Order of two Bloch levels at M in a simple cubic lattice with space group P4̄3m

A particle in the infinite continuum has H = −∇² + V, with

V = 0.6 C₁ + 1.5 C₂
C₁ = cos x + cos y + cos z
C₂ = sin x sin y sin z

Lengths are in units of a/2π and energies of (2πħ/a)²/2m, for a cube of side a. Reciprocal vectors G = (h, j, l) have integer entries, and |G|² = h² + j² + l².

At Bloch vector k = (1/2, 1/2, 0), sector A is even under (x, y, z) → (−y, −x, z) and (−x, y, −z). Sector B is even under (y, x, z), and odd under (−y, −x, z). Bound their lowest levels, E_A and E_B, and Δ = E_B − E_A.

Bounds are rounded outwards (lower ones down, upper ones up). Percentages, and bounds on Δ for this V, come from the printed numbers.

Term by term V ≥ −(0.6×3 + 1.5×1) = −3.3, and subdividing the cell proves V ≥ v = −1.88.

Sector A has symmetrized waves of kinetic energy 0.5, 1.5, 1.5, …, of which eleven are needed.

function | kinetic energy t | mean square
f₁ = cos(x/2) cos(y/2) | 0.5 | 1/4
f₂ = cos(x/2) cos(y/2) cos z | 1.5 | 1/8
f₃ = sin(x/2) sin(y/2) sin z | 1.5 | 1/8
f₄ = cos(3x/2) cos(y/2) + cos(x/2) cos(3y/2) | 2.5 | 1/2
f₅ = cos(3x/2) cos(y/2) cos z + cos(x/2) cos(3y/2) cos z | 3.5 | 1/4
f₆ = sin(3x/2) sin(y/2) sin z + sin(x/2) sin(3y/2) sin z | 3.5 | 1/4
f₇ = cos(x/2) cos(y/2) cos 2z | 4.5 | 1/8
f₈ = sin(x/2) sin(y/2) sin 2z | 4.5 | 1/8
f₉ = sin(3x/2) sin(3y/2) sin z | 5.5 | 1/8
f₁₀ = sin(3x/2) sin(y/2) sin 2z + sin(x/2) sin(3y/2) sin 2z | 6.5 | 1/4
f₁₁ = sin(3x/2) sin(3y/2) sin 2z | 8.5 | 1/8

C₁f₁ = f₁ + f₂ + (1/2) f₄
C₂f₁ = (1/4) f₃ + (1/4) f₆ + (1/4) f₉
Vf₁ = 0.6 f₁ + 0.6 f₂ + 0.375 f₃ + 0.3 f₄ + 0.375 f₆ + 0.375 f₉
C₁f₂ = (1/2) f₁ + f₂ + (1/2) f₅ + (1/2) f₇
C₂f₂ = (1/8) f₈ + (1/8) f₁₀ + (1/8) f₁₁
Vf₂ = 0.3 f₁ + 0.6 f₂ + 0.3 f₅ + 0.3 f₇ + 0.1875 f₈ + 0.1875 f₁₀ + 0.1875 f₁₁

So f₁ has energy θ = 0.5 + 0.6 = 1.1, and squared couplings (after normalization) w₂ = 0.6²/2 = 0.18, w₃ = 0.375²/2 = 0.0703125, w₄ = 0.3²×2 = 0.18, w₆ = 0.375² = 0.140625 and w₉ = 0.375²/2 = 0.0703125. Orthogonal to f₁ and f₂, H ≥ t + v ≥ 1.5 − 1.88 = −0.38. So E = −0.44 is a lower bound if the Schur complement of H − E on f₁ and f₂ is nonnegative. Each other function lowers that by at most the product of its couplings over t + v − E, which leaves 1/4 × [[a, b], [b, c]], with
a = 1.54 − 0.0703125/0.06 − 0.18/1.06 − 0.140625/2.06 − 0.0703125/4.06 ≥ 0.112
c = 1.27 − 0.09/2.06 − (801/12800)/3.06 − (9/256)/5.06 − (9/512)/7.06 ≥ 1.196
b = 0.3
As a > 0 and ac ≥ b², E_A ≥ −0.44. From above, f₁ + u f₂ has energy (1.1 + 0.6 u + 1.05 u²)/(1 + 0.5 u²), and u = −0.52 gives E_A ≤ 0.95.

Sector B starts at t = 0.5, 1.5, 1.5, …, of which eleven are needed.

function | t | mean square
g₁ = sin(x/2 + y/2) | 0.5 | 1/2
g₂ = sin(x/2 + y/2) sin z | 1.5 | 1/4
g₃ = sin(x/2 + y/2) cos z | 1.5 | 1/4
g₄ = sin(3x/2 + y/2) + sin(x/2 + 3y/2) | 2.5 | 1
g₅ = sin(3x/2 + y/2) cos z + sin(x/2 + 3y/2) cos z | 3.5 | 1/2
g₆ = sin(3x/2 − y/2) sin z − sin(x/2 − 3y/2) sin z | 3.5 | 1/2
g₇ = sin(x/2 + y/2) sin 2z | 4.5 | 1/4
g₈ = sin(x/2 + y/2) cos 2z | 4.5 | 1/4
g₉ = sin(3x/2 + 3y/2) sin z | 5.5 | 1/4
g₁₀ = sin(3x/2 − y/2) sin 2z − sin(x/2 − 3y/2) sin 2z | 6.5 | 1/2
g₁₁ = sin(3x/2 + 3y/2) sin 2z | 8.5 | 1/4

C₁g₁ = g₃ + (1/2) g₄
C₂g₁ = (1/4) g₂ + (1/4) g₆ − (1/4) g₉
Vg₁ = 0.375 g₂ + 0.6 g₃ + 0.3 g₄ + 0.375 g₆ − 0.375 g₉
C₁g₃ = (1/2) g₁ + (1/2) g₅ + (1/2) g₈
C₂g₃ = (1/8) g₇ + (1/8) g₁₀ − (1/8) g₁₁
Vg₃ = 0.3 g₁ + 0.3 g₅ + 0.1875 g₇ + 0.3 g₈ + 0.1875 g₁₀ − 0.1875 g₁₁

Here θ = 0.5, and w₂ = 0.375²/2 = 0.0703125, w₃ = 0.6²/2 = 0.18, w₄ = 0.3²×2 = 0.18, w₆ = 0.375² = 0.140625 and w₉ = 0.375²/2 = 0.0703125. Keeping g₁ and g₃, with E = −0.49 below 1.5 − 1.88:
a = 0.99 − 0.0703125/0.11 − 0.18/1.11 − 0.140625/2.11 − 0.0703125/4.11 ≥ 0.104
c = 0.995 − 0.09/2.11 − (801/12800)/3.11 − (9/256)/5.11 − (9/512)/7.11 ≥ 0.922
b = 0.3
As a > 0 and ac ≥ b², E_B ≥ −0.49. From above, g₁ + u g₃ has energy (0.5 + 0.6 u + 0.75 u²)/(1 + 0.5 u²), and u = −0.52 gives E_B ≤ 0.35.

So far −1.44 ≤ Δ ≤ 0.79, which leaves the order open. Now let P project on a sector's n functions of least kinetic energy, listed above or not. Ritz's upper bound ignores the rest. Schur's lower bound keeps the couplings to them, but lowers V to −1.88 among them. Aronszajn's lowers W = V + 1.88 ≥ 0 to WP(PWP)⁻¹PW, and also bounds the second level, which Temple's inequality needs.

sector | n | Ritz (upper) | Schur | Aronszajn | Temple | (upper − best lower)/splitting | time
A | 1 | 1.10 | −0.56 | −0.45 | no bound | 477% | 4 ms
A | 3 | 0.67 | 0.05 | 0.17 | −3.58 | 154% | 4 ms
A | 9 | 0.482 | 0.455 | 0.457 | 0.266 | 7.7% | 4 ms
A | 23 | 0.46356 | 0.46319 | 0.46321 | 0.45681 | 0.11% | 5 ms
A | 55 | 0.4632494 | 0.4632478 | 0.4632478 | 0.4631958 | 0.00049% | 10 ms
B | 1 | 0.50 | −0.65 | −0.51 | no bound | 311% | 4 ms
B | 3 | 0.30 | −0.06 | −0.01 | −1.33 | 95% | 4 ms
B | 9 | 0.158 | 0.128 | 0.130 | 0.056 | 8.6% | 5 ms
B | 20 | 0.1409 | 0.1373 | 0.1375 | 0.1203 | 1.0% | 6 ms
B | 49 | 0.138115 | 0.138091 | 0.138092 | 0.137838 | 0.0071% | 11 ms
B | 117 | 0.13809468 | 0.13809460 | 0.13809460 | 0.13809325 | 2.5×10⁻⁵% | 36 ms

Hence −0.32515480 ≤ Δ ≤ −0.32515312, and B is lower. Among all the levels at this k (uncertified), E_A is band 4 and E_B is shared by bands 2 and 3.

First-order perturbation theory gives Δ = −0.6. Second order gives 1.1 − 0.2503125/1 − 0.18/2 − 0.140625/3 − 0.0703125/5 ≈ 0.6988 for A, which is provably too high, by about 72% of |Δ|. For B it gives 0.5 − 0.2503125/1 − 0.18/2 − 0.140625/3 − 0.0703125/5 ≈ 0.0988, which is provably too low, by about 12% of |Δ|.

By Hellmann–Feynman, ⟨C⟩ is a level's slope in that term's amplitude. Every term has mean 0 in g₁. The means in the converged states are uncertified, and the last column is proved.

term | mean in f₁ | in state A | in state B | Δ without the term
C₁ | 1 | −0.60 | −0.72 | [−0.000001, 0.000001]
C₂ | 0 | −0.29 | −0.15 | [−0.542, −0.541]